From D towards DQG, one inequality at a time: MgC at 3.1 Å, (6e, 8o)

The bond is stretched from 2.11 to 3.1 Å. H is the Coulomb Hamiltonian of 6 electrons in the 8 natural orbitals of a ¹A₂ CASSCF/def2-TZVP solution, with 6 inner orbitals (4 a₁, 1 b₁, 1 b₂) kept full. This finite model is defined by its integrals in double precision, and its lower bounds say nothing about the continuum.

Orbitals (C2v labels; outer means beyond the valence shells):
1 (a₁): C 2sσ
2 (a₁): Mg 3sσ
3 (b₁), 4 (b₂): C 2pπ
5 (b₁), 6 (b₂): Mg 3pπ
7 (a₁): C 2pσ
8 (a₁): outer C dδ

The determinant Φ with occupations |22200000⟩ lies at −237.2032 hartree. E is H's lowest singlet eigenvalue, in millihartree (mEh) from there, and −E will be called the correlation energy. Starting from the D lower bound, how much does each short violated inequality of type Q or G buy?

Energy bounds are rounded outwards (lower ones down, upper ones up). The gaps and percentages that follow come from the printed numbers.

⟨H⟩ is linear in the one- and two-electron density matrices (the moments), so its minimum under conditions that every state obeys is a lower bound, here certified in interval arithmetic. The minimizing moments are called the optimum. With annihilators a, occupations n = a†a and their total N, ⟨B†B⟩ ≥ 0 for any linear combination B of monomials aa (D), a†a† (Q) or a†a (G). The moments are spin-invariant, and obey the sum rules ⟨X(N − 6)⟩ = ⟨XS_z⟩ = 0 for X = 1 or a†a.

Full CI (272 ¹A₂ functions) gives a state Ψ with the leading weights |22110000⟩ 0.895, |20110200⟩ 0.023, |20112000⟩ 0.023, |02110020⟩ 0.016, |12110001⟩ 0.013, |21011010⟩ 0.010 and occupations 1.946, 1.875, 0.991, 0.991, 0.061, 0.061, 0.061, 0.015. By symmetry Φ has no weight in it, so the correlation energy here includes a change of configuration. Another singlet lies only about 33 mEh higher, so an optimum may resemble a mixture of states more than Ψ. Ψ proves E ≤ −103.59 and is numerically exact, so a lower bound's gap to that is its own slack. D gives E ≥ −1636.9, a gap of 1480% of the correlation energy, and DQG gives E ≥ −123.41 (19%, in 0.2 s). Each step below finds a few monomials that expose a violation in the last optimum, imposes the condition on all their combinations (a small block of its matrix), and minimizes again. Progress is given as a share of the way from D to DQG. Moments are uncertified, and those of the D optimum include the occupations 2.788, 2.948, 0.014, 0.014, 0.014, 0.014, 0.207, 0.000.

Step 1. The optimum violates G on orbitals 1 [C 2sσ] and 2 [Mg 3sσ]. For B = a†₂↑a₁↓, B†B = n₁↓(1−n₂↑) = n₁↓ − n₁↓n₂↑ has the mean 0.060 in Ψ, but −2.365 in that optimum. Then E ≥ −1370.9, up by 266.0, and 18% of the way.

Step 2. The optimum violates Q on orbital 1 [C 2sσ]. For B = a†₁↑a†₁↓, B†B = (1−n₁↑)(1−n₁↓) = 1 − n₁↑ − n₁↓ + n₁↑n₁↓ has the mean 0.019 in Ψ, but −0.763 in that optimum. Then E ≥ −1365.7, up by 5.2, and 18% of the way.

Step 3. The optimum violates G on orbitals 1 [C 2sσ] and 2 [Mg 3sσ]. Take B₁ = a†₂↑a₁↓ and B₂ = a†₁↑a₂↓.
rounded mean of | Ψ | after step 2
B₁†B₁ = n₁↓(1−n₂↑) = n₁↓ − n₁↓n₂↑ | 0.060 | 0.000
B₂†B₂ = (1−n₁↑)n₂↓ = n₂↓ − n₁↑n₂↓ | 0.024 | −0.315
B₁†B₂ = a†₁↓a₂↑a†₁↑a₂↓ = −a†₁↑a†₁↓a₂↓a₂↑ | −0.003 | 1.099
The last column's −0.315 for B₂ is already impossible, and the cross term makes it worse. For B = B₁ − B₂, ⟨B†B⟩ = 0.000 − 0.315 − 2×1.099 = −2.513, against 0.090 in Ψ. Then E ≥ −1220.0, up by 145.7, and 28% of the way.

Step 4. The optimum violates G on orbitals 1 [C 2sσ], 2 [Mg 3sσ] and 7 [C 2pσ]. Take B₁ = a†₁↑a₂↓ and B₂ = a†₇↑a₂↓.
rounded mean of | Ψ | after step 3
B₁†B₁ = (1−n₁↑)n₂↓ = n₂↓ − n₁↑n₂↓ | 0.024 | 0.012
B₂†B₂ = n₂↓(1−n₇↑) = n₂↓ − n₂↓n₇↑ | 0.911 | −0.212
B₁†B₂ = −n₂↓a†₇↑a₁↑ | 0.000 | −0.975
The last column's −0.212 for B₂ is already impossible, and the cross term makes it worse. For B = B₁ + B₂, ⟨B†B⟩ = 0.012 − 0.212 − 2×0.975 = −2.150, against 0.935 in Ψ. Then E ≥ −1177.6, up by 42.4, and 30% of the way.

Step 5. The optimum violates G on orbitals 1 [C 2sσ] and 6 [Mg 3pπ]. For B = a†₁↑a₆↓, B†B = (1−n₁↑)n₆↓ = n₆↓ − n₁↑n₆↓ has the mean 0.001 in Ψ, but −0.444 in that optimum. Then E ≥ −1176.8, up by 0.8, and 30% of the way.

Step 6. The optimum violates G on orbitals 1 [C 2sσ] and 5 [Mg 3pπ]. For B = a†₁↑a₅↓, B†B = (1−n₁↑)n₅↓ = n₅↓ − n₁↑n₅↓ has the mean 0.001 in Ψ, but −0.891 in that optimum. Then E ≥ −1124.4, up by 52.4, and 34% of the way.

Step 7. The optimum violates G on orbital 1 [C 2sσ]. For B = a†₁↑a₁↓, B†B = (1−n₁↑)n₁↓ = n₁↓ − n₁↑n₁↓ has the mean 0.008 in Ψ, but −1.316 in that optimum. Then E ≥ −994.7, up by 129.7, and 42% of the way.

Step 8. The optimum violates G on orbitals 1 [C 2sσ] and 2 [Mg 3sσ]. Take B₁ = a†₂↑a₁↓ and B₂ = a†₁↑a₁↓.
rounded mean of | Ψ | after step 7
B₁†B₁ = n₁↓(1−n₂↑) = n₁↓ − n₁↓n₂↑ | 0.060 | 0.000
B₂†B₂ = (1−n₁↑)n₁↓ = n₁↓ − n₁↑n₁↓ | 0.008 | 0.000
B₁†B₂ = −n₁↓a†₁↑a₂↑ | −0.004 | 0.504
In the last column B₁ has a mean square of about zero, which by Cauchy–Schwarz leaves no room for such a cross term. For B = B₁ − B₂, ⟨B†B⟩ = 0.000 + 0.000 − 2×0.504 = −1.008, against 0.076 in Ψ. Then E ≥ −978.4, up by 16.3, and 44% of the way.

Step 9. The optimum violates Q on orbital 2 [Mg 3sσ]. For B = a†₂↑a†₂↓, B†B = (1−n₂↑)(1−n₂↓) = 1 − n₂↑ − n₂↓ + n₂↑n₂↓ has the mean 0.050 in Ψ, but −0.430 in that optimum. Then E ≥ −957.4, up by 21.0, and 45% of the way.

Step 10. The optimum violates Q on orbitals 1 [C 2sσ] and 7 [C 2pσ]. For B = a†₁↑a†₇↑, B†B = (1−n₁↑)(1−n₇↑) = 1 − n₁↑ − n₇↑ + n₁↑n₇↑ has the mean 0.009 in Ψ, but −0.367 in that optimum. Then E ≥ −931.8, up by 25.6, and 47% of the way.

Some later steps, taken in the same way:
step | type | the block's lowest eigenvalue | E ≥ | of the way | gap over −E
15 | G | −0.33 | −874.9 | 50% | 745%
20 | G | −0.17 | −841.4 | 53% | 712%
30 | G | −0.18 | −810.9 | 55% | 683%
40 | G | −0.088 | −789.9 | 56% | 663%

At step 10, withdrawing the block of step 1, 2, 3, 4, 5, 6, 7, 8, 9 or 10 would cost under 0.1, under 0.1, 25.4, 109.3, 143.0, 143.0, under 0.1, 15.4, 26.0 or 25.6 mEh. After step 40, the whole matrices still have an eigenvalue of −0.28 in Q and −1.3 in G.